Handy–Bessis bounds for the double well 0.1x¹² + 0.25x⁸ − 6x²

A particle on the whole line has H = p² + V, with V = 0.1x¹² + 0.25x⁸ − 6x² and ħ = 2m = 1. V has local minima of −6.69 at x ≈ ±1.18; a local maximum of 0 at x = 0. Bound the lowest level, E₀.

Bounds, including derived ones, are rounded outwards (lower ones down, upper ones up). Widths come from the printed numbers.

The lowest state has no node, so μₜ = ∫xᵗψ dx are the moments of a positive measure. For a test function h, (H − E)h = R with
  R = −h″ + (0.1x¹² + 0.25x⁸ − 6x² − E)h.
At E = E₀, ∫Rψ dx = 0. Taking h = xᵗ for even t gives
  0.1μₜ₊₁₂ + 0.25μₜ₊₈ − 6μₜ₊₂ − Eμₜ − t(t − 1)μₜ₋₂ = 0
With μ₀ = 1, in terms of E, μ₂, μ₄, μ₆, μ₈ and μ₁₀,
  μ₁₂ = 10E + 60μ₂ − 2.5μ₈
  μ₁₄ = 20 + 10Eμ₂ + 60μ₄ − 2.5μ₁₀
  μ₁₆ = −25E − 30μ₂ + 10Eμ₄ + 60μ₆ + 6.25μ₈
  μ₁₈ = −50 − 25Eμ₂ + 150μ₄ + 10Eμ₆ + 60μ₈ + 6.25μ₁₀
  μ₂₀ = 62.5E + 75μ₂ − 25Eμ₄ + 410μ₆ − 15.625μ₈ + 10Eμ₈ + 60μ₁₀

Their Hankel matrix must be positive. For instance,
  μ₈μ₁₂ − μ₁₀² = 10Eμ₈ − μ₁₀² + 60μ₂μ₈ − 2.5μ₈² ≥ 0
  μ₁₀μ₁₄ − μ₁₂² = −100E² + 20μ₁₀ − 1200Eμ₂ + 50Eμ₈ − 2.5μ₁₀² + 10Eμ₁₀μ₂ + 60μ₁₀μ₄ − 3600μ₂² + 300μ₂μ₈ − 6.25μ₈² ≥ 0
Where that fails, some h has R > 0, which the integral above forbids at E₀. At E = −3,
  h = x⁶ − 6x⁴ + 7.5x² + 5.7
  h″ = 30x⁴ − 72x² + 15
  R = 0.1x¹⁸ − 0.6x¹⁶ + x¹⁴ − 0.93x¹² + 1.875x¹⁰ − 4.575x⁸ + 39x⁶ − 93x⁴ + 60.3x² + 2.1
R is positive, with minimum 0.51 at x ≈ ±1.18. As h > 0 too, the local energy E + R/h exceeds E, and E₀ > −3 (Barta).
At E = 0,
  h = x⁸ − 10x⁶ + 30x⁴ − 10x² − 40
  h″ = 56x⁶ − 300x⁴ + 360x² − 20
  R = 0.1x²⁰ − x¹⁸ + 3.25x¹⁶ − 3.5x¹⁴ + 3.5x¹² − 8.5x¹⁰ + 50x⁸ − 236x⁶ + 360x⁴ − 120x² + 20
R is positive, with minimum 8.6 at x ≈ ±0.454. Here h changes sign at x ≈ ±1.48. Kept only where h < 0, so that hR < 0, the test function is a trial state of energy below E, so E₀ < 0.
The table has the best bounds found as more moments are used, each with an exactly checked h. Diagonalization guides the search for E. The interval's width is relative to the first excitation energy, E₁ − E₀ ≈ 1.07.

moments up to | largest parity block | E₀ | width | seconds
x¹² | 4 | ≥ −6.71 | — | 0.03
x¹⁴ | 4 | ≥ −6.71 | — | 0.02
x¹⁶ | 5 | ≥ −6.37 | — | 0.02
x²⁰ | 6 | [−2.29, −0.66] | 1.5 | 0.03
x²⁴ | 7 | [−1.97, −1.56] | 0.38 | 0.04
x²⁸ | 8 | [−1.715, −1.63] | 0.079 | 0.05
x³² | 9 | [−1.706, −1.6885] | 0.016 | 0.06
x⁴⁰ | 11 | [−1.6932, −1.69250] | 6.5×10⁻⁴ | 0.1

Any positive factor may multiply both the measure and the test function, which changes the recursion. With moments up to x²⁸, and factors scaled to the diagonalized state's size:

factor | E₀ | width
exp(−0.15x²) | [−1.708, −1.62] | 0.082
exp(−0.4x²) | [−1.712, −1.62] | 0.086
exp(−x²) | [−1.77, −1.670] | 0.093
exp(−0.07x⁴) | [−1.702, −1.652] | 0.047
exp(−0.2x⁴) | [−1.712, −1.687] | 0.023
exp(−0.4x⁴) | [−1.6949, −1.681] | 0.013

With the factor exp(−0.4x⁴),
  R = −h″ + 3.2x³h′ + (0.1x¹² + 0.25x⁸ − 2.56x⁶ − 1.2x² − E)h
  0.1μₜ₊₁₂ + 0.25μₜ₊₈ − 2.56μₜ₊₆ + 0.4(8t − 3)μₜ₊₂ − Eμₜ − t(t − 1)μₜ₋₂ = 0
At E = −2.3,
  h = x⁴ + 3x² + 3.4
  h′ = 4x³ + 6x
  h″ = 12x² + 6
  R = 0.1x¹⁶ + 0.3x¹⁴ + 0.59x¹² − 1.81x¹⁰ − 6.83x⁸ + 2.896x⁶ + 17.9x⁴ − 9.18x² + 1.82
R is positive, with minimum 0.66 at x ≈ ±0.504. Also h > 0, so E₀ > −2.3.
At E = −1.65,
  h = x¹⁰ − 6.7x⁶ − 0.5x⁴ − 43x² − 51.4
  h′ = 10x⁹ − 40.2x⁵ − 2x³ − 86x
  h″ = 90x⁸ − 201x⁴ − 6x² − 86
  R = 0.1x²² − 0.42x¹⁸ − 2.61x¹⁶ − 5.975x¹⁴ + 42.687x¹² − 7.82x¹⁰ − 113.37x⁸ + 114.729x⁶ − 23.425x⁴ − 3.27x² + 1.19
R is positive, with minimum 0.26 at x ≈ ±0.511. Here h changes sign at x ≈ ±1.85, so E₀ < −1.65.

moments up to | E₀ with this factor | width | seconds
x¹² | ≥ −12.82 | — | 0.03
x¹⁴ | [−3.41, 0.49] | 3.6 | 0.03
x¹⁶ | [−2.09, −0.42] | 1.6 | 0.04
x²⁰ | [−2.05, −1.57] | 0.45 | 0.04
x²⁴ | [−1.75, −1.665] | 0.079 | 0.06
x²⁸ | [−1.6949, −1.681] | 0.013 | 0.05
x³² | [−1.6945, −1.69232] | 0.0020 | 0.07
x⁴⁰ | [−1.692651, −1.692602] | 4.6×10⁻⁵ | 0.1

Let E* be the lowest level for odd states. With test functions x exp(−0.4x⁴) h,
  R = −h″ + (3.2x³ − 2x⁻¹)h′ + (0.1x¹² + 0.25x⁸ − 2.56x⁶ + 2x² − E)h
  0.1μₜ₊₁₂ + 0.25μₜ₊₈ − 2.56μₜ₊₆ + 0.4(8t + 5)μₜ₊₂ − Eμₜ − t(t + 1)μₜ₋₂ = 0
  μ₁₂ = 10E − 20μ₂ + 25.6μ₆ − 2.5μ₈
  μ₁₄ = 60 + 10Eμ₂ − 84μ₄ + 25.6μ₈ − 2.5μ₁₀
  μ₁₆ = −25E + 250μ₂ + 10Eμ₄ − 212μ₆ + 6.25μ₈ + 25.6μ₁₀
At E = −1.3,
  h = x⁴ + x² + 7
  h′ = 4x³ + 2x
  h″ = 12x² + 2
  R = 0.1x¹⁶ + 0.1x¹⁴ + 0.95x¹² − 2.31x¹⁰ − 0.81x⁸ − 3.12x⁶ + 9.7x⁴ − 4.7x² + 3.1
R is positive, with minimum 0.78 at x ≈ ±1.23. Also h > 0, so E* > −1.3.
At E = −0.53,
  h = x⁸ − 2.5x⁶ − 0.3x⁴ − 3.3x² − 23.5
  h′ = 8x⁷ − 15x⁵ − 1.2x³ − 6.6x
  h″ = 56x⁶ − 75x⁴ − 3.6x² − 6.6
  R = 0.1x²⁰ − 0.25x¹⁸ + 0.22x¹⁶ − 3.515x¹⁴ + 3.975x¹² + 27.543x¹⁰ − 49.897x⁸ − 17.605x⁶ + 77.121x⁴ − 42.749x² + 7.345
R is positive, with minimum 0.46 at x ≈ ±0.613. Here h changes sign at x ≈ ±1.86, so E* < −0.53.
Moments up to x⁴⁰ put E* in [−0.620853, −0.620803], and E* − E₀ in [1.071749, 1.071848].